Gap of a valence-bond solid of spins 2, 1, 3/2 and 5/2

An infinite chain repeats the sites A, B, C, D, of spins 2, 1, 3/2, 5/2. H = Σhᵢ has P(3) on AB, P(5/2) on BC, P(3) + 3P(4) on CD and P(5/2) + 3P(7/2) + 9P(9/2) on DA, where P(J) projects two neighbours on total spin J. Bound the bulk gap Δ.

All bounds are rounded outwards (lower ones down, upper ones up). The percentage width comes from the printed bounds, as does the percentage after “at least”, which is rounded down.

The ground state Ω has n = 1, 1, 2, 3 spin-½ singlets on AB, BC, CD, DA, which caps J at 2, 3/2, 2, 3/2, and is unique by the AKLT argument. With x = Sᵢ·Sᵢ₊₁:
AB: J = 1, 2, 3 has x = −3, −1, 2, so h = (x + 3)(x + 1)/15
BC: J = 1/2, 3/2, 5/2 has x = −5/2, −1, 3/2, so h = (2x + 5)(x + 1)/20
CD: J = 1, 2, 3, 4 has x = −21/4, −13/4, −1/4, 15/4, so h = −(4x + 21)(4x + 13)(4x − 55)/13440
DA: J = 1/2, 3/2, 5/2, 7/2, 9/2 has x = −7, −11/2, −3, 1/2, 5, so h = (x + 7)(2x + 11)(10x² − 47x + 525)/15120

Upper bounds. The single mode ΣuᵢSᵢᶻΩ is orthogonal to Ω. Sᵢᶻ raises a bond's total spin J by at most 1, so the bond costs K|uᵢ − uᵢ₊₁|², with K the product of the top J's probability, the mean squared matrix element and the first penalty. Correlations are ⟨SᵢᶻSⱼᶻ⟩ = (Sᵢ+1)(Sⱼ+1)/3 times −n/(n+2) for each bond between.
bond | J: probability | squared element | K | −n/(n+2)
AB | 1: 1/2, 2: 1/2 | 2 → 3: 14/45 | 7/45 | −1/3
BC | 1/2: 4/9, 3/2: 5/9 | 3/2 → 5/2: 3/10 | 1/6 | −1/3
CD | 1: 9/16, 2: 7/16 | 2 → 3: 32/45 | 14/45 | −1/2
DA | 1/2: 8/15, 3/2: 7/15 | 3/2 → 5/2: 6/5 | 14/25 | −3/5
For uᵢ = (−1)ⁱ a cell has energy 358/75 and squared norm 1993/87, so Δ ≤ 0.209. Optimizing a plane wave that alters Ω's matrix-product tensors on 1, 2, 3 sites (19, 66, 254 parameters, 0.2 s) gives Δ ≤ 0.206, 0.1782, 0.1771 at a phase per cell of 0. On 2 sites, waves with Sᶻ = 0, 1, 2 give 0.1782, 0.1782, 0.514.

On three sites the penalized spins of the two bonds overlap by 6j symbols. The lowest sectors of h₁ + h₂ with several states in which both bonds can be penalized:
sites | total spin | bond spins | overlaps | least nonzero level
ABC | 3/2 | 3 × 5/2 | [[√2/10]] | 50E² − 100E + 49 = 0, E = (10 − √2)/10
ABC | 5/2 | 3 × 5/2 | [[√3/5]] | 25E² − 50E + 22 = 0, E = (5 − √3)/5
ABC | 7/2 | 3 × 5/2 | [[√10/5]] | 5E² − 10E + 3 = 0, E = (5 − √10)/5
BCD | 2 | 5/2 × 3 | [[√3/5]] | 25E² − 50E + 22 = 0, E = (5 − √3)/5
BCD | 3 | 5/2 × 3,4 | [[3√5/10,√7/14]] | 70E³ − 350E² + 451E − 108 = 0, E = 0.3090
BCD | 4 | 5/2 × 3,4 | [[√3/2,1/2]] | 2E² − 10E + 11 = 0, E = (5 − √3)/2
CDA | 1 | 3 × 5/2 | [[√3/5]] | 25E² − 50E + 22 = 0, E = (5 − √3)/5
CDA | 2 | 3,4 × 5/2,7/2 | [[13√14/70,3√42/70], [3√30/70,√10/70]] | 6125E⁴ − 49000E³ + 129250E² − 119310E + 21168 = 0, E = 0.2298
CDA | 3 | 3,4 × 5/2,7/2,9/2 | [[11√42/140,13√105/210,√210/84], [3√30/28,5√3/42,√6/84]] | 1.061
DAB | 3/2 | 5/2 × 3 | [[√3/5]] | 25E² − 50E + 22 = 0, E = (5 − √3)/5
DAB | 5/2 | 5/2,7/2 × 3 | [[9√7/35], [√70/35]] | 175E³ − 875E² + 1114E − 252 = 0, E = 0.2873
DAB | 7/2 | 5/2,7/2,9/2 × 3 | [[3√14/14], [8√21/63], [√6/18]] | 63E³ − 882E² + 3161E − 2990 = 0, E = 1.522
Over all sectors, listed or not, the nonzero levels are at least 0.3675 on ABC; 0.3089 on BCD; 0.2297 on CDA; 0.2873 on DAB. As H² ≥ Σ(hᵢ + hᵢ₊₁)² − Σhᵢ², and h² is at most its largest weight times h, H² ≥ γH holds with γ, set by DA, equal to 0.2297 + 0.2873 − 9, which is not positive.

Lower bounds. Let εₘ be the least nonzero level of m consecutive terms with open ends. Terms more than 1 apart commute, so their products are ≥ 0, and ‖h‖ ≤ 9. Squaring the block and adding its translates, as Knabe did, then gives Δ ≥ (mεₘ − 9)/(m − 1), which no length below makes positive. More flexibly, a semidefinite program makes Σᵢⱼhᵢhⱼ/(m − |i − j|) − γΣhᵢ/m + Y⊗1 − 1⊗Y ≥ 0 on the block, where Y acts on the excited states of m − 1 terms, within each total spin. Over all translates Y cancels and only distant products are missing, so H² ≥ γH and Δ ≥ γ.
m | largest matrix | εₘ ≥ | its total spin and sites | unknowns in Y | γ | seconds
2 | 4 | 0.2297 | 2, CDA | 7 | fails (≈ −0.44) | 0.04
3 | 11 | 0.2147 | 2, CDAB | 79 | 0.0918 | 0.3
4 | 48 | 0.1994 | 2, BCDAB | 911 | 0.1717 | 0.9
5 | 206 | 0.1997 | 0, ABCDAB | – | not run | 0.4

What mattered at m = 4. Each version of that inequality is limited by a worst block state (uncertified), whose products at distance 0, 1, … add up to about the best γ, in units of its energy. With Y = 0 it has 30, 49, 16, 5% of its energy on successive terms, whereas Y forces equal shares, on average over where the block starts.
version | % of its energy in the leading parts of h | products by distance | γ
Y = 0 | DA(5/2): 47, CD(3): 30, AB(3): 16, BC(5/2): 5, the rest: 2 | 1.037, −1.174, 0.122, 0.001 | none
no products beyond distance 1 | DA(5/2): 32, CD(3): 30, AB(3): 20, BC(5/2): 16, the rest: 2 | 1.041, −1.110 | none
full | DA(5/2): 34, CD(3): 32, AB(3): 18, BC(5/2): 15, the rest: 1 | 1.021, −0.968, 0.117, 0.002 | 0.1717

So 0.1717 ≤ Δ ≤ 0.1771, a width of 3.0% of the upper bound. The bound from the best explicit u above is too high by at least 18%.